A strict-correlation bound on the ground state of three electrons hopping on 8 sites of a simple cubic lattice

A finite lattice model has three spin-½ electrons, at most two per site. The sites are A (0,0,0), B (1,0,0), C (0,1,0), D (1,1,0), E (1,2,0), F (1,0,1), G (0,1,1), H (1,1,1). The softened Coulomb pair energy 300/√(r² + 4) is rounded to w = 134, 122, 113, 106, 100 at squared distances r² = 1, 2, 3, 4, 5. A pair on one site has w = 150. A uniform field, adding 27 per unit of the first coordinate, gives the rounded site energies v = A 0, B 27, C 0, D 27, E 27, F 27, G 0, H 27. With n_i counting the particles on site i, the Hamiltonian is Ĥ = T + Σ v_i n_i + W, where W is the total repulsion and T hops with amplitude −t = −15 along the bonds AB, AC, BD, BF, CD, CG, DE, DH, FH, GH. E₀ is its lowest eigenvalue.

Bounds are rounded outwards (lower ones down, upper ones up). Gaps come from the printed numbers.

The pair energies are
    A   B   C   D   E   F   G   H
A 150 134 134 122 100 122 122 113
B     150 122 134 106 134 113 122
C         150 134 122 113 134 122
D             150 134 122 122 134
E                 150 100 113 122
F                     150 122 134
G                         150 134
H                             150

Upper bounds. Without hopping, the best configuration (list of occupied sites) is AEG, with repulsion 100 + 122 + 113 = 335 and site energy 27, so E₀ ≤ 362. A trial vector from diagonalizing 224 states of least |S_z| gives E₀ ≤ 316.39, with ⟨n⟩ = A 0.80, B 0.26, C 0.43, D 0.27, E 0.22, F 0.09, G 0.64, H 0.30 (rounding makes them total 3.01). Gaps are relative to the 45.61 that hopping gains.

Lower bounds. For any potential u, Ĥ = (T + Σ (v_i + u_i) n_i) + (W − Σ u_i n_i). The first part describes free fermions, and is at least the sum of its lowest filled levels, which are rounded down here. The second is classical, and is at least its minimum over the 112 configurations.
1. Take u = 0. The filled levels sum to −2·29.05 − 6.69 = −64.79. The classical minimum is 322, at AEF. So E₀ ≥ 257.21 (gap 130%).
2. Take u = −v, which leaves bare hopping. The filled levels sum to −2·40.99 − 15.00 = −96.98. The classical minimum is 335 + 27 = 362, at AEG. So E₀ ≥ 265.02 (gap 113%).
3. Take the mean field of the trial occupations, Σ_{j≠i} w_ij ⟨n_j⟩ + 75⟨n_i⟩, rounded and shifted: u = (0, 30, 37, 39, 1, 31, 12, 28). The filled levels sum to −2·11.68 + 3.21 = −20.15. The classical minimum is 369 − 107 = 262, at CDF. So E₀ ≥ 241.85 (gap 163%).
4. Maximize over u, which is Kohn–Sham theory with the strictly correlated functional, and round: u = (28.5, 24.5, 38, 31, 0, 15.5, 28.5, 24.5). The filled levels sum to 2·1.27 + 21.09 = 23.63. The classical minimum is 369 − 91 = 278, at ACH (tied with ADG, AEF, AEG and BCG). So E₀ ≥ 301.63 (gap 32%).

Before u is rounded, mixtures of the free ground states and of the classical minima share one density, A 0.76, B 0.24, C 0.50, D 0.26, E 0.24, F 0.09, G 0.65, H 0.26 (uncertified). The gap of 14.76 has two sources: the trial vector lies 2.91 above step 4's sum of levels and 11.85 above its classical minimum. Eight of the vector's likeliest configurations are
configuration | repulsion W | Σu | W − Σu above its minimum | probability
ADG | 122 + 122 + 122 = 366 | 88 | 0 | 0.093
ACG | 134 + 122 + 134 = 390 | 95 | 17 | 0.079
AEG | 100 + 122 + 113 = 335 | 57 | 0 | 0.076
ACH | 134 + 113 + 122 = 369 | 91 | 0 | 0.060
AGH | 122 + 113 + 134 = 369 | 81.5 | 9.5 | 0.053
ABG | 134 + 122 + 113 = 369 | 81.5 | 9.5 | 0.043
BCG | 122 + 113 + 134 = 369 | 91 | 0 | 0.040
ADH | 122 + 113 + 134 = 369 | 84 | 7 | 0.032

Changing the hopping, with u optimized anew and each gap relative to that hopping's gain:
t | E₀ ≥, with u = 0 | E₀ ≥, best u | E₀ ≤ | gap
3 | 312.5 | 358.49 | 360.28 | 104%
8 | 292.4 | 339.63 | 348.77 | 69%
15 | 257.2 | 301.63 | 316.39 | 32%
30 | 168.8 | 210.50 | 226.27 | 12%
80 | −148.5 | −107.64 | −90.87 | 3.7%
300 | −1568.1 | −1526.72 | −1509.61 | 0.91%